Interpolating in the repulsion: masses 3/2, 1 and ∞ and charges −1, −1 and 4/3

In the 3D continuum (ħ = 1), three particles with masses 3/2, 1 and ∞ and charges −1, −1 and 4/3 have
H = p₁²/3 + p₂²/2 + 1/r₁₂ − 4/(3r₁₃) − 4/(3r₂₃).
E is the bottom of the spectrum, with particle 3 fixed.

Final and intermediate bounds are rounded outwards (lower ones down, upper ones up), with their coefficients rounded in the safe direction. Gaps come from the printed bounds.

1. Bazley's bound. Without 1/r₁₂ the ground state is exp(−2r₁₃ − 4r₂₃/3), at −4/3 − 8/9 = −20/9, and the next level is 2/3 higher. That alone gives E ≥ −2.2223. The bare ground state has ⟨r₁₂⟩ = 3/4 + 3/(8/3) − (3·2² + 7·2·(4/3) + 3·(4/3)²)/(2·(10/3)³) = 1.389, so by Cauchy–Schwarz 1/r₁₂ is at least 1/1.389 times its projector. That lifts this one state and leaves the next level where it is.
E ≥ −20/9 + min(1/1.389, 2/3) = −14/9 ≥ −1.5556. Let E(c) be the energy with c/r₁₂ as the repulsion. The same value −14/9 already bounds E(0.926), since (2/3)·1.389 ≤ 0.926, so the rest of the repulsion has gone unused.

2. A coupling at which nothing binds. Below the threshold, the deeper atom's energy, E(c) would be an eigenvalue (HVZ theorem), with an eigenfunction ψ. Following Lieb, take the inner product of its equation with r₁₃ψ. The p₁² term is positive by Hardy's inequality, particle 2's atom minus E(c) is positive, and particle 1's attraction gives minus its coupling. Adding the same for r₂₃ψ, c⟨(r₁₃ + r₂₃)/r₁₂⟩ is less than the sum of the attractive couplings, and it is at least c by the triangle inequality. At c = 4/3 + 4/3 = 8/3 no eigenvalue can lie below the threshold, so E(8/3) = −4/3.

3. Chords. E(c) is an infimum of linear functions, so it lies above its chords. More is true: after the best dilation a state has √(−⟨H⟩) = (net attraction)/(2√(kinetic energy)), which is linear in c, so their supremum √(−E) is convex and lies below its chords.
On the chord from c = 0 to 8/3, E = E(1) gives the far end the weight 1/(8/3) = 3/8:
E ≥ −(5/8)·(20/9) − (3/8)·(4/3) = −17/9 ≥ −1.8889,
E ≥ −((5/8)·√(20/9) + (3/8)·√(4/3))² ≥ −1.8625.
On the chord from c = 0.926 to 8/3, E = E(1) gives the far end the weight (1 − 0.926)/(8/3 − 0.926) = 111/2611:
E ≥ −(2500/2611)·(14/9) − (111/2611)·(4/3) ≥ −1.5462,
E ≥ −((2500/2611)·√(14/9) + (111/2611)·√(4/3))² ≥ −1.5458.

4. A trial state. Any state's mean energy bounds E from above. Put r₁₂ = x + y, r₁₃ = x + z, r₂₃ = y + z, with volume r₁₂r₁₃r₂₃ dx dy dz. For the weight exp(−αx − βy − γz), let Π = αβγ. In units of 1/Π³, the overlap (the integral of 1) is 2(α + β + γ)(αβ + αγ + βγ) − 4Π, and the integral of 1/r₁₂ is 2α²β² + (α + β + γ)Π. By parts, ψ = e^(−F) has ⟨p²⟩ = ⟨∇²F⟩/2. Between two exponentials with exponents a, b and a′, b′ at a particle, its p² gives (a + b)(a′ + b′) − (ab′ + a′b)(1 − cos θ), with θ the angle there, and the integral of 1 − cos θ₁ is 4α²(β + γ). Take ψ = φ + 2χ/3, with φ = exp(2r₁₂ − 8r₁₃ − 7r₂₃) and χ = exp(−9r₁₃ − 2r₂₃).
φ² has (α, β, γ) = (12, 10, 30), Π = 3600 and overlap 2·52·780 − 4·3600 = 66720. 1/r₁₂ gives 2·120² + 187200 = 216000, 1/r₁₃ gives 2·360² + 187200 = 446400 and 1/r₂₃ gives 2·300² + 187200 = 367200.
Then p₁² gives −2·216000 + 8·446400 = 3139200 and p₂² gives −2·216000 + 7·367200 = 2138400. The kinetic energy is (1/3)·3139200 + (1/2)·2138400 = 2115600 and the net attraction is −216000 + (4/3)·446400 + (4/3)·367200 = 868800.
φχ has (α, β, γ) = (15, 7, 26), Π = 2730 and overlap 2·48·677 − 4·2730 = 54072. 1/r₁₂ gives 2·105² + 131040 = 153090, 1/r₁₃ gives 2·390² + 131040 = 435240 and 1/r₂₃ gives 2·182² + 131040 = 197288. The three 1 − cos θ give 29700, 8036 and 59488.
Then p₁² gives 54·54072 + 18·29700 = 3454488 and p₂² gives 10·54072 + 4·8036 = 572864. The kinetic energy is (1/3)·3454488 + (1/2)·572864 = 1437928 and the net attraction is −153090 + (4/3)·435240 + (4/3)·197288 = 2070842/3.
χ² has (α, β, γ) = (18, 4, 22), Π = 1584 and overlap 2·44·556 − 4·1584 = 42592. 1/r₁₂ gives 2·72² + 69696 = 80064, 1/r₁₃ gives 2·396² + 69696 = 383328 and 1/r₂₃ gives 2·88² + 69696 = 85184.
Then p₁² gives 9·383328 = 3449952 and p₂² gives 2·85184 = 170368. The kinetic energy is (1/3)·3449952 + (1/2)·170368 = 1235168 and the net attraction is −80064 + (4/3)·383328 + (4/3)·85184 = 1633856/3.
Relative to φ², the other two have the weights (4/3)·(120/91)³ ≈ 3.057442 and (4/9)·(25/11)³ ≈ 5.217464. The sums are about 454264 for the norm, 12956400 for the kinetic energy and 5820820 for the attraction.
Multiplying the exponents by λ gives ⟨H⟩ ≤ 28.5218λ² − 12.8137λ. At λ ≈ 0.2246, E ≤ −12.8137²/(4·28.5218) ≤ −1.4391.

Result: −1.5458 ≤ E ≤ −1.4391. Relative to the threshold's magnitude, 4/3, the gaps are 58.7% (no repulsion), 8.7% (Bazley), 33.7% (chord from 0), 31.8% (its square-root form), 8.0% (chord from 0.926) and 8.0% (square-root chord from 0.926). A large basis gives −1.4428 (uncertified), 0.103 above the lower bound and 0.0037 below the upper. The last particle's binding energy is between 0.1057 and 0.2125.

Second case. Three particles with masses 3/2, 1 and ∞ and charges −1, −0.9 and 4/3 have
H = p₁²/3 + p₂²/2 + 0.9/r₁₂ − 4/(3r₁₃) − 1.2/r₂₃.

1. Bazley's bound. Without 0.9/r₁₂ the ground state is exp(−2r₁₃ − 1.2r₂₃), at −4/3 − 0.72 = −154/75, and the next level is 0.54 higher. That alone gives E ≥ −2.0534. The bare ground state has ⟨r₁₂⟩ = 3/4 + 3/2.4 − (3·2² + 7·2·1.2 + 3·1.2²)/(2·3.2³) ≤ 1.495, so by Cauchy–Schwarz 0.9/r₁₂ is at least 0.9/1.495 times its projector.
E ≥ −154/75 + min(0.9/1.495, 0.54) = −227/150 ≥ −1.5134. The same value −227/150 already bounds E(0.808), since 0.54·1.495 ≤ 0.808, so the rest of the repulsion has gone unused.

2. A coupling at which nothing binds. At c = 4/3 + 1.2 = 38/15 no eigenvalue can lie below the threshold, so E(38/15) = −4/3.

3. Chords.
On the chord from c = 0 to 38/15, E = E(0.9) gives the far end the weight 0.9/(38/15) = 27/76:
E ≥ −(49/76)·(154/75) − (27/76)·(4/3) = −5123/2850 ≥ −1.7976,
E ≥ −((49/76)·√(154/75) + (27/76)·√(4/3))² ≥ −1.7799.
On the chord from c = 0.808 to 38/15, E = E(0.9) gives the far end the weight (0.9 − 0.808)/(38/15 − 0.808) = 69/1294:
E ≥ −(1225/1294)·(227/150) − (69/1294)·(4/3) ≥ −1.5038,
E ≥ −((1225/1294)·√(227/150) + (69/1294)·√(4/3))² ≥ −1.5035.

4. A trial state. Take ψ = φ + 2χ/3, with φ = exp(−5r₁₃ − r₂₃) and χ = exp(2r₁₂ − 5r₁₃ − 5r₂₃).
φ² has (α, β, γ) = (10, 2, 12), Π = 240 and overlap 2·24·164 − 4·240 = 6912. 1/r₁₂ gives 2·20² + 5760 = 6560, 1/r₁₃ gives 2·120² + 5760 = 34560 and 1/r₂₃ gives 2·24² + 5760 = 6912.
Then p₁² gives 5·34560 = 172800 and p₂² gives 6912. The kinetic energy is (1/3)·172800 + (1/2)·6912 = 61056 and the net attraction is −0.9·6560 + (4/3)·34560 + 1.2·6912 = 48470.4.
φχ has (α, β, γ) = (8, 4, 16), Π = 512 and overlap 2·28·224 − 4·512 = 10496. 1/r₁₂ gives 2·32² + 14336 = 16384, 1/r₁₃ gives 2·128² + 14336 = 47104 and 1/r₂₃ gives 2·64² + 14336 = 22528. The three 1 − cos θ give 5120, 1536 and 12288.
Then p₁² gives 15·10496 + 10·5120 = 208640 and p₂² gives 3·10496 + 2·1536 = 34560. The kinetic energy is (1/3)·208640 + (1/2)·34560 = 260480/3 and the net attraction is −0.9·16384 + (4/3)·47104 + 1.2·22528 = 225280/3.
χ² has (α, β, γ) = (6, 6, 20), Π = 720 and overlap 2·32·276 − 4·720 = 14784. 1/r₁₂ gives 2·36² + 23040 = 25632, 1/r₁₃ gives 2·120² + 23040 = 51840 and 1/r₂₃ gives 2·120² + 23040 = 51840.
Then p₁² gives −2·25632 + 5·51840 = 207936 and p₂² gives −2·25632 + 5·51840 = 207936. The kinetic energy is (1/3)·207936 + (1/2)·207936 = 173280 and the net attraction is −0.9·25632 + (4/3)·51840 + 1.2·51840 = 108259.2.
Relative to φ², the other two have the weights (4/3)·(15/32)³ ≈ 0.1373291 and (4/9)·(1/3)³ = 4/243. The sums are about 8596.764 for the norm, 75832.17 for the kinetic energy and 60564.94 for the attraction.
Multiplying the exponents by λ gives ⟨H⟩ ≤ 8.82102λ² − 7.04508λ. At λ ≈ 0.3993, E ≤ −7.04508²/(4·8.82102) ≤ −1.4066.

Result: −1.5035 ≤ E ≤ −1.4066. Relative to the threshold's magnitude, 4/3, the gaps are 48.5% (no repulsion), 8.0% (Bazley), 29.3% (chord from 0), 28.0% (its square-root form), 7.3% (chord from 0.808) and 7.3% (square-root chord from 0.808). A large basis gives −1.4098 (uncertified). The last particle's binding energy is between 0.0732 and 0.1702.